Bazley's bounds for two particles in a two-dimensional trap, with Rydberg-dressed repulsion

Two particles in ℝ² have H = ½(p₁² + p₂² + r₁² + r₂²) + V in oscillator units, with V = 2000/(1 + r⁶) at distance r. E is the lowest level with relative angular momentum 3 (as for polarized fermions) and an unexcited centre of mass.

Bounds are rounded outwards (lower ones down, upper ones up). Gaps come from the printed numbers.

Write the state as f(r) times the free r³ exp(−r²/4). On f, H = 5 + K + V, and means ⟨…⟩ have the weight r⁷ exp(−r²/2). Here Krᵏ = k rᵏ − k(k + 6) rᵏ⁻², so Kr² = −16 + 2r². ⟨Krᵏ⟩ = 0 gives ⟨r²⟩ = 8, ⟨r⁴⟩ = 80, ⟨r⁶⟩ = 960, ⟨r⁸⟩ = 13440 and ⟨r¹⁰⟩ = 215040.

K has eigenfunctions f₀ = 1 and f₁ = 1 − (1/8)r², at 0 and 2, and ⟨f₁²⟩ = ⟨1 − (1/4)r² + (1/64)r⁴⟩ = 1 − 2 + 5/4 = 1/4. If P projects on the first n, Schwarz's inequality gives Bazley's V ≥ P(PV⁻¹P)⁻¹P. K plus this smaller operator is an n × n matrix with all other levels untouched, so its levels are lower bounds. V⁻¹ = (1 + r⁶)/2000 needs
⟨f₀|1 + r⁶|f₀⟩ = ⟨1 + r⁶⟩ = 1 + 960 = 961
⟨f₀|1 + r⁶|f₁⟩ = ⟨1 − (1/8)r² + r⁶ − (1/8)r⁸⟩ = 1 − 1 + 960 − 1680 = −720
⟨f₁|1 + r⁶|f₁⟩ = ⟨1 − (1/4)r² + (1/64)r⁴ + r⁶ − (1/4)r⁸ + (1/64)r¹⁰⟩ = 3841/4.
Normalized, V⁻¹ ≈ [[0.4805, −0.7200], [−0.7200, 1.921]], which is inverted before rounding.
n = 1 gives the level 2000/961 ≈ 2.081, but f₁ stays at 2, so only E − 5 ≥ 2.
For n = 2, inverting and adding K gives [[4.749, 1.780], [1.780, 3.188]], with lowest eigenvalue 3.9685 − √(0.7805² + 1.780²) ≈ 2.025 < 4, so E − 5 ≥ 2.024.

Rayleigh–Ritz in the same functions gives upper bounds. Here are the bounds on E − 5, with gaps relative to V's shift of this level, about 2.19.
n | lower | upper | gap
1 | 2.000 | 24.390 | 1022%
2 | 2.024 | 3.052 | 47%
4 | 2.164 | 2.201 | 1.7%
8 | 2.1917 | 2.1942 | 0.11%
16 | 2.193154 | 2.193214 | 0.0027%
32 | 2.19317937 | 2.19318011 | 3.4×10⁻⁵%
Inner projections and Rayleigh–Ritz on 24 powers of r, odd ones included (0.29 s), give 2.193179842 ≤ E − 5 ≤ 2.193179884. Altogether 7.193179842 ≤ E ≤ 7.193179884.